Frustrating spins 1/2 on a fan of 6 triangles

All 8 sites have spin s = 1/2. H = Σ J Sᵢ·Sⱼ over 13 bonds:
J = 2 on 1–8, 3–8, 4–8, 5–8, 7–8
J = 1 on 1–2, 2–3, 5–6, 6–7
J = x on 2–8, 3–4, 4–5, 6–8
As x rises from 0, bound the first point x* at which the ground state's total spin changes.

Bounds are rounded outwards (lower ones down, upper ones up), and the intercepts and slopes of the states' lines are rounded up. Percentages come from the printed bounds.

Write H = A + xB. For x ≤ 0, Lieb–Mattis applies to the sublattices {1,3,4,5,7} and {2,6,8}, of spins 5×1/2 = 5/2 and 3×1/2 = 3/2, so S = 1. Let E be the lowest energy with S = 1, and F that of the other 4 sectors. Certified diagonalization (<0.1 s) gives, at x = 0:
S | multiplets | energy ≥ | slope ⟨B⟩ ≤
0 | 14 | −4.312 | −0.278
1 | 28 | −5.257 | 0.868
2 | 20 | −4.053 | 0.692
3 | 7 | −2.588 | 0.263
4 | 1 | 3.499 | 1.001

Split B into solvable pieces, with S(…) summing spins:
  S₄·S(3,5) ≥ −(1/2)×(1 + 1) = −1
  S₈·S(2,6) ≥ −(1/2)×(1 + 1) = −1
So B ≥ −1 − 1 = −2. By Weyl, F ≥ −4.312 − 2x while E's state at x = 0 gives E ≤ −5.256 + 0.868x, so x* ≥ 0.944/2.868 ≥ 0.329.

E and F are concave, so they lie above their chords and below their states' lines ⟨A⟩ + x⟨B⟩. The spin holds while one of E's lines is under F's chords, and has changed once one of F's lines is under E's chords. A coarse scan first finds the spin changed at x = 1, so start there.
x = 1: E ≥ −4.569 with line −4.811 + 0.244x, and F ≥ −4.748 (S = 0) with line −4.239 − 0.507x.
  −4.811 + 0.244x minus F's chord is −0.499 at 0 and 0.181 at 1, so x* ≥ 1×0.499/0.68 ≥ 0.73.
  −4.239 − 0.507x minus E's chord is 1.018 at 0 and −0.177 at 1, so x* ≤ 1×1.018/1.195 ≤ 0.86.
x = 0.8: E ≥ −4.65 with line −5.08 + 0.54x, and F ≥ −4.648 (S = 0) with line −4.254 − 0.49x.
  −5.08 + 0.54x minus F's chord is −0.768 at 0 and 0 at 0.8, so x* ≥ 0.8×0.768/0.768 ≥ 0.8000.
  −4.254 − 0.49x minus E's chord is 0.004 at 0.8 and −0.175 at 1, so x* ≤ 0.8 + 0.2×0.004/0.179 ≤ 0.8045.

So 0.8000 ≤ x* ≤ 0.8045. The width is 0.56% of the lower end, and Weyl's bound reached 41% of that end. To first order in x, S = 0 would cross at (−4.312 + 5.257)/(0.868 + 0.278) ≈ 0.825. Classical spins start to cant near 0.667. Further diagonalization finds a ground state with S = 0 at x = 0.807, 1, 1.5 and 2; S = 1 at x = 3, 5 and 10.